Lower bounds from spin-reflection positivity for a ring of 10 sites in the attractive Hubbard model

The 10 sites have one orbital each, and the 10 bonds are 1–2–…–10 and 1–10. The Hamiltonian is H = −t Σ hᵢⱼ + U Σ nᵢ↑nᵢ↓, where hᵢⱼ = Σσ (c†ᵢσ cⱼσ + h.c.) hops along a bond. Here t = 1 and U = −3, so energies are in units of t.

E(N) is the lowest energy of this finite lattice model with N electrons. We certify E(6) and its even neighbours.

Bounds are rounded outwards (lower ones down, upper ones up), unless marked ≈. Differences and percentages come from the printed numbers.

Every multiplet of 6 electrons has a state with three of each spin. Its amplitudes form a 120×120 matrix W, indexed by the up and down occupations a and b. H acts as L(W) = TW + WT + D∘W, where T is the one-body operator for three spinless fermions, ∘ multiplies entries and D(a, b) = −3a·b. So D is minus a Gram matrix.

Replacing a Hermitian W by |W| can't raise that term and changes no other, so some lowest state has W₀ ⪰ 0 (Lieb). If W ≻ 0 and L(W) ⪰ eW, then E(6) tr(W₀W) = tr(W₀L(W)) ≥ e tr(W₀W). This matrix form of Barta's bound needs only 120×120 factorizations for 14,400 amplitudes. The one-electron levels are ±2, ±1.618 (twice) and ±0.618 (twice). W = 1 has L(W) = 2T − 9, so the lowest three give e ≈ 2×(−5.236) − 9 = −19.472. The best determinant found gives −13.21302 and a converged Lanczos vector −14.52785. Errors below are measured from the latter, as shares of the correlation energy between the two, 1.31483.

The matrix exp(−βT) is a number-projected BCS state, and multiplying its entries by exp(−gD), a Gutzwiller factor, keeps it positive. With tr W² = 1 and δ = 10⁻⁷ added to the diagonal, the largest e and the Rayleigh quotient bracket E(6) (a dash is below −100):

β | g = 0 | g = 0.05 | g = 0.1 | g = 0.2 | g = 0.3
0.3 | [−16.3, −12.9] | [−16.6, −12.6] | [−16.9, −12.2] | [−17.4, −11.6] | [−17.9, −11.0]
0.5 | [−16.9, −13.85] | [−15.6, −13.70] | [−15.9, −13.4] | [−16.5, −12.7] | [−17.1, −12.0]
0.7 | [−38, −14.03] | [−18.9, −14.10] | [−15.23, −14.02] | [−15.9, −13.5] | [−16.5, −12.7]
1.5 | [–, −13.67] | [−48, −14.09] | [−22.9, −14.35] | [−15.38, −14.41] | [−15.43, −13.96]
3 | [–, −13.3] | [−57, −13.75] | [−33, −14.08] | [−22.7, −14.35] | [−19.3, −14.12]
10 | [–, −13.1] | [−96, −13.61] | [−55, −13.95] | [−32, −14.24] | [−26, −14.06]

The best lower bound here, at β = 0.7 and g = 0.1, errs by 53%, and the best upper bound, at β = 1.5 and g = 0.2, by 9.0%. Lanczos vectors grown from W = 1 needn't be positive, so δ is tuned for their lower bounds.

steps | least eigenvalue of W | δ | E(6) ≥ | error | E(6) ≤ | error
4 | −0.03 | 0.1 | −15.99 | 111% | −13.903 | 48%
8 | −0.003 | 0.03 | −15.19 | 50% | −14.497 | 2.3%
12 | 2×10⁻⁴ | 0.003 | −14.71 | 14% | −14.52723 | 0.047%
16 | 5×10⁻⁴ | 0.001 | −14.551 | 1.8% | −14.52784 | 0.00076%

After 40 Lanczos steps, W's eigenvalues begin 0.784, 0.268, 0.268, 0.176 and 0.176. With δ = 10⁻⁷ it proves −14.52787 ≤ E(6) ≤ −14.52785, in 0.04 s. Other sectors go the same way.

N | size of W | free electrons | E(N) ≥ | E(N) ≤ | E(N) − E(N − 2)
2 | 10 | −4.000 | −5.0035 | −5.0034 | –
4 | 45 | −7.236 | −9.8686 | −9.8685 | [−4.8652, −4.8650]
6 | 120 | −10.472 | −14.5279 | −14.5278 | [−4.6594, −4.6592]
8 | 210 | −11.708 | −18.4977 | −18.4976 | [−3.9699, −3.9697]
10 | 252 | −12.944 | −22.0461 | −22.0460 | [−3.5485, −3.5483]

So at N = 6 the next pair costs 0.6893 to 0.6897 more than the last, against 2.000 for free electrons.